Free energy of the four-state Potts antiferromagnet on the bilayer honeycomb lattice

The infinite bilayer honeycomb lattice has sites A, B, C and D in each cell (x,y). The bonds are A–B, A–C, A–C(−1,0), A–C(0,−1), B–D, B–D(−1,0), B–D(0,−1), C–D and their translates, where a bare letter means cell 0. Each site has one of the colours a, b, c, d, and δᵢⱼ is 1 for equal colours and 0 otherwise. The Boltzmann weight has a factor (1/6)^δᵢⱼ for each bond. Z sums these weights on a box of N sites with free boundaries. Bound p = lim (ln Z)/N, which is −βf per site.

Bounds are rounded outwards (lower ones down, upper ones up). Gaps and percentages come from the printed numbers.

Give the states a, b, c, d independent probabilities (1/54, 13/27, 1/54, 13/27) on A and D; (13/27, 1/54, 13/27, 1/54) on B and C. By Gibbs–Bogoliubov, p is at least any state's entropy plus its mean log weight, here 0.85156 + 0.07133 ln(1/6), so p ≥ 0.7237.

Order the sites by y, then x, then letter, and write the weight as a product of one factor W per site, which depends on that site and on a few earlier ones, its shield. Summing over the last site turns its W into a number R(shield), and so on backwards, so each site multiplies Z by between min R and max R. Moving a positive factor from some sites in one W to their translates in another leaves p unchanged, and can make R more even. Each site is numbered 0, and its shield 1, 2, … is the first k of its list, but always includes those before the semicolon, with which it interacts.
A: C(−1,0), C(0,−1); D(−1,0), D(0,−1), C(1,−1), D(1,−1), C(2,−1)
B: A, D(−1,0), D(0,−1); D(1,−1), C(1,−1), D(2,−1), C(−1,0)
C: A; B, C(1,−1), D(1,−1), C(−1,0), C(2,−1), D(−1,0)
D: C, B; D(1,−1), C(1,−1), D(−1,0), D(2,−1), C(−1,0)
Shield states are listed up to permuting the colours.

With nothing moved, only the sites that interact with site 0 matter.
A: W = (1/6)^(δ₀₁ + δ₀₂), so R(aa) = 1/36 + 3 = 109/36, R(ab) = 2×1/6 + 2 = 7/3.
B: W = (1/6)^(δ₀₁ + δ₀₂ + δ₀₃), so R(aaa) = 1/216 + 3 = 649/216, R(aab) = R(aba) = R(abb) = 1/36 + 1/6 + 2 = 79/36, R(abc) = 3×1/6 + 1 = 3/2.
C: W = (1/6)^δ₀₁, and R = 1/6 + 3 = 19/6 always.
D: W = (1/6)^(δ₀₁ + δ₀₂), so R(aa) = 1/36 + 3 = 109/36, R(ab) = 2×1/6 + 2 = 7/3.
Hence 7/3 × 3/2 × 19/6 × 7/3 ≤ e^(4p) ≤ 109/36 × 649/216 × 19/6 × 109/36, and 0.813 ≤ p ≤ 1.118.

At k = 2, move factors from 1,2 of D to 0,2 of C.
A: W = (1/6)^(δ₀₁ + δ₀₂), so R(aa) = 1/36 + 3 = 109/36, R(ab) = 2×1/6 + 2 = 7/3.
B: W = (1/6)^(δ₀₁ + δ₀₂ + δ₀₃), so R(aaa) = 1/216 + 3 = 649/216, R(aab) = R(aba) = R(abb) = 1/36 + 1/6 + 2 = 79/36, R(abc) = 3×1/6 + 1 = 3/2.
C: W = (1/6)^δ₀₁ · (4/3)^δ₀₂, so R(aa) = 2/9 + 3 = 29/9, R(ab) = 1/6 + 4/3 + 2 = 7/2.
D: W = (1/6)^(δ₀₁ + δ₀₂) · (3/4)^δ₁₂, so R(aa) = 1/48 + 3×3/4 = 109/48, R(ab) = 2×1/6 + 2 = 7/3.
Hence 7/3 × 3/2 × 29/9 × 109/48 ≤ e^(4p) ≤ 109/36 × 649/216 × 7/2 × 7/3, and 0.810 ≤ p ≤ 1.078.

At k = 3, move factors from 1,2 of A to 0,3 of C; 1,2 of B to 0,3 of A; 1,2 of C to 1,0 of B and 1,2 of D to 0,2 of C.
A: W = (1/6)^(δ₀₁ + δ₀₂) · (4/5)^δ₁₂ · (7/5)^δ₀₃, so R(aaa) = 7/225 + 3×4/5 = 547/225, R(aab) = 1/45 + 28/25 + 2×4/5 = 617/225, R(aba) = R(abb) = 7/30 + 1/6 + 2 = 12/5, R(abc) = 2×1/6 + 7/5 + 1 = 41/15.
B: W = (1/6)^(δ₀₁ + δ₀₂ + δ₀₃) · (5/7)^δ₁₂ · (12/13)^δ₀₁, so R(aaa) = 0.0031 + 3×0.7143 = 2.146, R(aab) = 0.0183 + 0.1190 + 2×0.7143 ≈ 1.566, R(aba) = 0.0256 + 0.1667 + 2 ≈ 2.192, R(abb) = 0.154 + 0.028 + 2 = 2.182, R(abc) = 0.1538 + 2×0.1667 + 1 ≈ 1.487.
C: W = (1/6)^δ₀₁ · (5/4)^δ₀₃ · (13/12)^δ₁₂ · (9/7)^δ₀₂, so R(aaa) = 65/224 + 3×13/12 = 793/224, R(aab) = 13/56 + 65/48 + 2×13/12 = 1261/336, R(aba) = 5/24 + 9/7 + 2 = 587/168, R(abb) = 1/6 + 45/28 + 2 = 317/84, R(abc) = 1/6 + 9/7 + 5/4 + 1 = 311/84.
D: W = (1/6)^(δ₀₁ + δ₀₂) · (7/9)^δ₁₂, so R(aaa) = R(aab) = 7/324 + 3×7/9 = 763/324, R(aba) = R(abb) = R(abc) = 2×1/6 + 2 = 7/3.
Hence, rounding outwards, 12/5 × 1.487 × 587/168 × 7/3 ≤ e^(4p) ≤ 617/225 × 2.193 × 317/84 × 763/324, and 0.842 ≤ p ≤ 0.995.

Next, arbitrary moved factors are optimized for each side separately, the lower one by a local search. The upper bound is then the Markov entropy decomposition, which replaces the entropy per site by that of a site given its shield. Gaps are relative to Δ = p − 0.4904, the gain over uniformly random states, which is 0.439 at the midpoint of the best bounds.
k | shield states | p ≥ | p ≤ | gap/Δ | time
1 | 10 | 0.815 | 1.118 | 69% | 0.1 s
2 | 11 | 0.833 | 1.075 | 55% | 0.1 s
3 | 20 | 0.860 | 0.989 | 29% | 0.2 s
4 | 60 | 0.908 | 0.953 | 10% | 0.3 s
5 | 204 | 0.919 | 0.947 | 6.4% | 1 s
6 | 748 | 0.922 | 0.937 | 3.4% | 6 s
7 | 2,860 | 0.9246 | 0.9346 | 2.3% | 4 s

The Bethe approximation, 0.9191, lies 1.3% of Δ below the best lower bound. At k = 5, the upper bound is 1.118 with nothing moved, no better with one-site factors, 0.959 with pairs, 0.949 with triples and 0.947 with four-site factors, as with all factors.

The local distribution that attains the k = 7 upper bound has, uncertified, ⟨δᵢⱼ⟩ = 0.044, against 0.036 in the product state. With the weight (1/6)^(δᵢⱼ) changed to w^(δᵢⱼ), the bounds on p are these.
w | product state ≥ | k = 5 ≥ | k = 5 ≤
1/20 | 0.695 | 0.843 | 0.896
1/10 | 0.703 | 0.876 | 0.917
1/8 | 0.709 | 0.893 | 0.928
1/6 | 0.723 | 0.919 | 0.947
1/5 | 0.738 | 0.940 | 0.963
1/4 | 0.768 | 0.971 | 0.988
2/5 | 0.928 | 1.0617 | 1.0668